Two proposed lower bounds for one electron and charges 1 and 1/4 at R = 0.6

In atomic units and in the continuum, h = −∇²/2 − 1/r₁ − 1/(4r₂), with the centres fixed 0.6 apart. E is its lowest level.
Test these claims.
(a) exp(−r₁ − r₂/4) has the local energy −17/32 − (1/4)·cos θ, with θ the angle at the electron. Where r₁ = r₂ = 0.6, θ = 60°, and the electron is mostly closer, so E ≥ −17/32 − 1/8.
(b) The 1s orbital of the first centre is that atom's exact ground state, so perturbing it to first order gives E ≥ −1/2 − (1/4)·(1 − 1.6·e^(−1.2))/0.6.

Final and intermediate bounds are rounded outwards (lower ones down, upper ones up) unless marked otherwise, with their coefficients and those of P rounded in the safe direction. The gap comes from the printed bounds.

1. A bound that holds. Put ξ = (r₁ + r₂)/0.6, η = (r₂ − r₁)/0.6, x = (1 − η)/2 and ψ = (ξ + c)^σ·e^(βη − pξ)P(x), with σ = 0.75/(2p) − 1. Then hψ/ψ + 2p²/0.6² = (GP/P − f)/(2r₁r₂), where y = 1/(ξ + c),
f = σ[2pc + σ + 1 − 2(p(c² − 1) + cσ)y + (σ − 1)(c² − 1)y²] and GP = x(1 − x)(4(p² − β²)P + 4βP′ − P″) + (1 − 2x)((2β − 0.45)P − P′).
By Barta's inequality, P > 0 and GP ≥ P·max f prove that h is at least −2p²/R², with R the distance between the centres. P comes from the power series, and a polynomial is nonnegative on [0, 1] if its coefficients' running sums are.
At p = 0.365, σ = 0.75/0.73 − 1 ≈ 0.027397, and c = 1 gives f ≤ 0.0482 − 0.0015y ≤ 0.0482 for 0 < y ≤ 1/2.
With β = 0.2, P = 1 − 0.1x + 0.05x² has GP − 0.0482P = 0.0018 + 0.00272x + 0.0349x² − 0.019065x³ − 0.018645x⁴, with running sums 0.0018, 0.00452, 0.03942, 0.020355, 0.00171.
So E ≥ −2·0.365²/0.6² = −5329/7200 ≥ −0.7402.

2. A trial state. Take e^(−0.36ξ)Y with Y = 1 + 0.23η + 0.04η². The volume element is (ξ² − η²)dξ dη. So for charges Z₁ and Z₂ and a decay rate w in ξ, ⟨h⟩ = 2⟨w²(ξ² − 1) + (1 − η²)Y′²/Y² − R(Z₁ + Z₂)ξ − R(Z₁ − Z₂)η⟩/(R²⟨ξ² − η²⟩), with separate averages over ξ and η. The weight e^(−0.72ξ) on ξ > 1 gives ⟨ξ⟩ = 43/18 and ⟨ξ²⟩ = 1237/162. Also
Y² = 1 + 0.46η + 0.1329η² + 0.0184η³ + 0.0016η⁴ and (1 − η²)Y′² = 0.0529 + 0.0368η − 0.0465η² − 0.0368η³ − 0.0064η⁴.
The weight Y² has mean 1.04462 on |η| < 1, and gives ⟨η⟩ ≈ 0.150307, ⟨η²⟩ ≈ 0.344759 and ⟨(1 − η²)Y′²/Y²⟩ = 1806/52231. So
⟨h⟩ ≈ 2(0.36²·6.6358 + 0.0345772 − 0.75·2.38889 − 0.45·0.150307)/(0.6²(7.63580 − 0.344759)), and ⟨h⟩ ≤ −0.7350.

3. The claims.
(a) comes to −0.6563 (rounded down), and is false: the trial state lies at least 0.0787 below it. Barta's bound needs the least local energy anywhere, however unlikely the place. On the axis beyond either centre θ = 0, which gives −25/32.
(b) comes to −0.7159 (rounded down), and is false: the trial state lies at least 0.0191 below it. E is concave in the second charge, so its tangent is an upper bound.

Result: −0.7402 ≤ E ≤ −0.735. The gap is 0.71% of the trial state's total binding, 0.735.